A particle in a floor plan of 14 rectangles

· · · A B C
D · · E · ·
F G H I J K
L · · · M N

The columns are 1, 2, 3, 3, 4 and 1 wide, and the rows, from the top, 1, 3, 1 and 3 high. Bound the lowest eigenvalue λ of the continuum −∇² in the lettered region, with ψ = 0 on its walls. Then bound the probabilities of some well-occupied rectangles.

Bounds, including those on probabilities, are rounded outwards (lower ones down, upper ones up). Gaps and the probabilities' ranges come from the printed bounds.

Enlarging the region lowers λ, so the enclosing 14×8 box gives λ ≥ π²(1/196 + 1/64) ≥ 0.2045. Rounding it into a disc of the same area 52 also lowers it (Faber–Krahn), so λ ≥ 2.4048²π/52 ≥ 0.3493. Along a wall-to-wall chord of length ℓ, the kinetic energy is at least π²/ℓ² per unit probability. Summed over the axis-parallel chords through a point, 1/ℓ² is 1/196 + 1/49 = 5/196 in F; 1/196 + 1/25 = 221/4900 in I; 1/64 + 1/25 = 89/1600 in A; 1/196 + 1/16 = 53/784 in J and K; 1/25 + 1/16 = 41/400 in M and N; 1/25 + 1/9 = 34/225 in E; and no less in B, C, D, G, H and L. So λ ≥ 5π²/196 ≥ 0.2517.

The inscribed 5×4 rectangle JKMN gives λ ≤ 41π²/400 ≤ 1.012.

Hersch's method gives each shared edge its own number p, and adds p∫ψ² over that edge to the energy on one side and −p∫ψ² on the other, which changes nothing in total. Each rectangle then separates into intervals with these Robin coefficients at their ends (∞ at walls), and λ is at least the lowest rectangle's level. The table gives each interval's two coefficients and its ground state, with rounded constants and coordinates measured within the rectangle, and adds up the exact levels, each rounded down.

rectangle | x ends: ground state | y ends: ground state | level ≥
A | (∞, 2.97): sin(0.945x) | (−0.96, ∞): sin(0.345(1−y)) | 0.8921 + 0.1190 = 1.0111
B | (−2.97, 2.99): sinh(2.97(4−x) + 2.8) | (∞, ∞): sin(πy) | −8.8210 + 9.8696 = 1.0486
C | (−2.99, ∞): sinh(2.97(1−x)) | (∞, ∞): sin(πy) | −8.8473 + 9.8696 = 1.0223
D | (∞, ∞): sin(πx) | (−2.97, ∞): sinh(2.97(3−y)) | 9.8696 − 8.8209 = 1.0487
E | (∞, ∞): sin(πx/3) | (−0.36, 0.96): sinh(0.305(3−y) + 0.33) | 1.0966 − 0.0928 = 1.0038
F | (∞, −1.81): sinh(1.69x) | (2.97, 2.97): sin(1.97y + 0.59) | −2.8597 + 3.8815 = 1.0218
G | (1.81, −2.97): cosh(2.97x + 0.71) | (∞, ∞): sin(πy) | −8.8210 + 9.8696 = 1.0486
H | (2.97, −2.97): exp(2.97x) | (∞, ∞): sin(πy) | −8.8209 + 9.8696 = 1.0487
I | (2.97, −1.46): sinh(1.46x + 0.54) | (∞, 0.36): sin(1.77y) | −2.1312 + 3.1375 = 1.0063
J | (1.46, 0.79): sin(0.545x + 0.36) | (−0.75, ∞): sin(0.845(1−y)) | 0.2971 + 0.7135 = 1.0106
K | (−0.79, ∞): sin(0.777(1−x)) | (−0.86, ∞): sin(0.639(1−y)) | 0.6041 + 0.4084 = 1.0125
L | (∞, ∞): sin(πx) | (∞, −2.97): sinh(2.97y) | 9.8696 − 8.8209 = 1.0487
M | (∞, 0.87): sin(0.629x) | (∞, 0.75): sin(0.779y) | 0.3955 + 0.6069 = 1.0024
N | (−0.87, ∞): sin(0.616(1−x)) | (∞, 0.86): sin(0.798y) | 0.3800 + 0.6366 = 1.0166

Hence λ ≥ 1.0024, set by M. Subdividing tightens this. Each row below uses the optimal p on its grid for the lower bound, and Rayleigh–Ritz with piecewise biquadratic functions for the upper one. Graded parts grow as 1:3:5:… from both ends.

parts per side | numbers p | functions | lower | upper | gap/upper | time
1 | 14 | 29 | 1.0038 | 1.0194 | 1.5% | 8 ms
2 equal | 84 | 169 | 1.0069 | 1.0117 | 0.47% | 40 ms
4 equal | 392 | 785 | 1.0083 | 1.0099 | 0.16% | 60 ms
8 equal | 1680 | 3361 | 1.00894 | 1.00962 | 0.067% | 0.2 s
8 graded | 1680 | 3361 | 1.00928 | 1.00956 | 0.028% | 0.3 s
16 graded | 6944 | 13889 | 1.009441 | 1.009517 | 0.0075% | 0.9 s

The certificate's 1.0024 closes 99% of the gap between Faber–Krahn's 0.3493 and the upper bound 1.009517.

Add a potential ±v where the ground state has probability P. As a trial state it gives λ(±v) ≤ λ ± vP, so with λ ≤ 1.009517, Hersch's lower bounds on λ(+v) and λ(−v) confine P.

place | v | λ(+v) ≥ | λ(−v) ≥ | proved range of P | best trial state
M | 0.001 | 1.010260 | 1.008531 | 74.3% to 98.6% | 86.4%
J | 0.001 | 1.009483 | 1.009308 | at most 20.9% | 8.8%
N | 0.001 | 1.009439 | 1.009352 | at most 16.5% | 4.4%